Spin conditions in density-matrix bounds: NS₂ with N–S1 at 2.2 Å, (5e, 5o)

The model geometry is C2v, with these bond lengths in Å: each N–S 1.55. Angle: S1–N–S2 152°. From there N–S1 is set to 2.2 Å, the pieces moving rigidly. H is the Coulomb Hamiltonian of 5 electrons in the 5 natural orbitals of a ²A″ CASSCF/cc-pVDZ solution, with 17 inner orbitals (13 a′, 4 a″) kept full. This finite model is defined by its integrals in double precision, and its lower bounds say nothing about the continuum.

Orbitals (Cs labels; main atomic weights):
1 (a′): σ(N–S2); N 2p 49%, S2 3p 40%
2 (a′): in-plane π(N–S2); S2 3p 50%, N 2p 48%
3 (a″): π*(N–S2); N 2p 79%, S2 3p 18%
4 (a′): in-plane π*(N–S2); N 2p 49%, S2 3p 48%
5 (a′): σ*(N–S2); S2 3p 47%, N 2p 28%

The determinant Φ with occupations |22100⟩ and unpaired spins up lies at −849.3317 hartree. E is H's lowest doublet eigenvalue, in millihartree (mEh) from there, and −E will be called the correlation energy. How much does each way of imposing the spin tighten the lower bound, and can the bounds order the doublet and the quartet of this H?

Energy bounds are rounded outwards (lower ones down, upper ones up). The gaps and percentages that follow come from the printed numbers.

⟨H⟩ is linear in the one- and two-electron density matrices (the moments), so its minimum under conditions that every state obeys is a lower bound, here certified in interval arithmetic. The minimizing moments are called the optimum. With annihilators a, occupations n = a†a and their total N, ⟨B†B⟩ ≥ 0 for any linear combination B of monomials aa (D), a†a† (Q) or a†a (G). For aaa (T1) or a†aa (T2), the three-electron terms cancel in ⟨B†B + BB†⟩ ≥ 0. T2′ is ⟨B†B + CC†⟩ ≥ 0, where C is of type a†aa and B adds single annihilators to it.

Full CI (35 ²A″ functions) gives a state Ψ with the leading weights |22100⟩ 0.921, |20120⟩ 0.047, |11111⟩ 0.014, |21110⟩ 0.0093, |02102⟩ 0.0055, |12101⟩ 0.0013 and occupations 1.971, 1.879, 1.000, 0.121, 0.029. Ψ proves E ≤ −78.075 and is numerically exact, so a lower bound's gap to that is its own slack. The lowest quartet (⁴A″, led by |21110⟩ 0.984, |01112⟩ 0.0082) is at most 64.100 and the lowest sextet (⁶A″, led by |11111⟩ 1.00) is at most 691.9.

With only ⟨X(N − 5)⟩ = 0, for X = 1 or a†a, every spin is admitted. ⟨X(S_z − 1/2)⟩ = 0 admits every S ≥ 1/2. ⟨S²⟩ = 3/4 can also be put on spin-averaged moments. One can also fix ⟨S²⟩ together with any S_z of the doublet. In the top component, S_z = 1/2, which is Ψ's and has 3 ↑ and 2 ↓ electrons, ⟨S₋S₊⟩ = 3/4 − 1/2×3/2 = 0, so ⟨XS₊⟩ = 0 as well.

Lower bounds on E, with gaps over the correlation energy:
imposed | moments | DQG | DQG+T1 | DQG+T1+T2′ | seconds | ⟨S²⟩ at DQG
no spin | 118 | −86.22 (10%) | −79.960 (2.4%) | −78.409 (0.43%) | 0.1/0.2/0.5 | 0.76
S², averaged | 118 | −86.21 (10%) | −79.639 (2.0%) | −78.399 (0.41%) | 0.1/0.2/0.5 | 0.75
S_z = 1/2 alone | 273 | −80.95 (3.7%) | −79.107 (1.3%) | −78.222 (0.19%) | 0.3/0.4/1.9 | 0.75
S², S_z = 1/2, S₊ | 273 | −80.85 (3.6%) | −79.105 (1.3%) | −78.199 (0.16%) | 0.3/0.5/1.6 | 0.75

The top component closes 66% of the averaged DQG gap.

Even in the top component, the DQG optimum violates T1, for example on orbitals 1 [σ(N–S2)], 2 [in-plane π(N–S2)], 4 [in-plane π*(N–S2)] and 5 [σ*(N–S2)]. Take B₁ = a₅↓a₄↓a₁↑ and B₂ = a₄↓a₄↑a₂↓ (braces are anticommutators).
rounded mean of | Ψ | DQG
{B₁†, B₁} = n₁↑n₄↓n₅↓ + (1−n₁↑)(1−n₄↓)(1−n₅↓) = 1 − n₁↑ − n₄↓ − n₅↓ + n₁↑n₄↓ + n₁↑n₅↓ + n₄↓n₅↓ | 0.0041 | 0.0040
{B₂†, B₂} = n₂↓n₄↑n₄↓ + (1−n₂↓)(1−n₄↑)(1−n₄↓) | 0.0005 | −0.0005
{B₁†, B₂} = −[n₄↓ + (1−n₄↓)]a†₁↑a†₅↓a₄↑a₂↓ = −a†₁↑a†₅↓a₄↑a₂↓ | 0.0014 | 0.0028
The last column's −0.0005 for B₂ is already impossible, and the cross term makes it worse. For B = B₁ − 2B₂, ⟨B†B + BB†⟩ = 0.0040 − 4×0.0005 − 4×0.0028 = −0.0092, against 0.0005 in Ψ. Alone, this 2×2 block gives E ≥ −80.79, closing 2.2% of the gap.

There too, the DQG optimum violates T2, for example on orbitals 1 [σ(N–S2)], 2 [in-plane π(N–S2)], 4 [in-plane π*(N–S2)] and 5 [σ*(N–S2)]. Take B₁ = a†₁↑a₂↓a₁↓ and B₂ = a†₄↑a₅↓a₁↓.
rounded mean of | Ψ | DQG
{B₁†, B₁} = (1−n₁↑)n₁↓n₂↓ + n₁↑(1−n₁↓)(1−n₂↓) = n₁↑ − n₁↑n₁↓ − n₁↑n₂↓ + n₁↓n₂↓ | 0.0042 | 0.0042
{B₂†, B₂} = n₁↓(1−n₄↑)n₅↓ + (1−n₁↓)n₄↑(1−n₅↓) | 0.0006 | −0.0005
{B₁†, B₂} = [n₁↓ + (1−n₁↓)]a†₂↓a†₄↑a₅↓a₁↑ = a†₂↓a†₄↑a₅↓a₁↑ | −0.0014 | −0.0028
The last column's −0.0005 for B₂ is already impossible, and the cross term makes it worse. For B = B₁ + 2B₂, ⟨B†B + BB†⟩ = 0.0042 − 4×0.0005 − 4×0.0028 = −0.0090, against 0.0010 in Ψ. Alone, this 2×2 block gives E ≥ −80.78, closing 2.5% of the gap.

With averaged moments, the DQG optimum violates T1, for example on orbitals 2 [in-plane π(N–S2)], 3 [π*(N–S2)] and 4 [in-plane π*(N–S2)]. Take B₁ = a₄↓a₄↑a₃↑ and B₂ = a₄↑a₃↓a₂↑.
rounded mean of | averaged Ψ | DQG
{B₁†, B₁} = n₃↑n₄↑n₄↓ + (1−n₃↑)(1−n₄↑)(1−n₄↓) = 1 − n₃↑ − n₄↑ − n₄↓ + n₃↑n₄↑ + n₃↑n₄↓ + n₄↑n₄↓ | 0.488 | 0.490
{B₂†, B₂} = n₂↑n₃↓n₄↑ + (1−n₂↑)(1−n₃↓)(1−n₄↑) | 0.007 | 0.004
{B₁†, B₂} = −[n₄↑ + (1−n₄↑)]a†₃↑a†₄↓a₃↓a₂↑ = −a†₃↑a†₄↓a₃↓a₂↑ | 0.047 | 0.086
In the last column the cross term's size exceeds the Cauchy–Schwarz limit √(0.490×0.004) = 0.044. For B = B₁ − 4B₂, ⟨B†B + BB†⟩ = 0.490 + 16×0.004 − 8×0.086 = −0.134, against 0.224 in the averaged Ψ.

The quartet is bounded with averaged moments and ⟨S²⟩ = 15/4. With the top component's bounds and the two trial energies, that encloses its height above the doublet.
conditions | quartet ≥ | at least | at most
DQG | 57.04 | 57.04 − (−78.075) = 135.115 | 64.100 − (−80.85) = 144.950
DQG+T1 | 63.833 | 63.833 − (−78.075) = 141.908 | 64.100 − (−79.105) = 143.205
DQG+T1+T2′ | 64.055 | 64.055 − (−78.075) = 142.130 | 64.100 − (−78.199) = 142.299
DQG proves that the doublet is the lower of the two in these orbitals, and the last rung pins the splitting to a width of 0.169, or 0.12% of the trial energies' difference.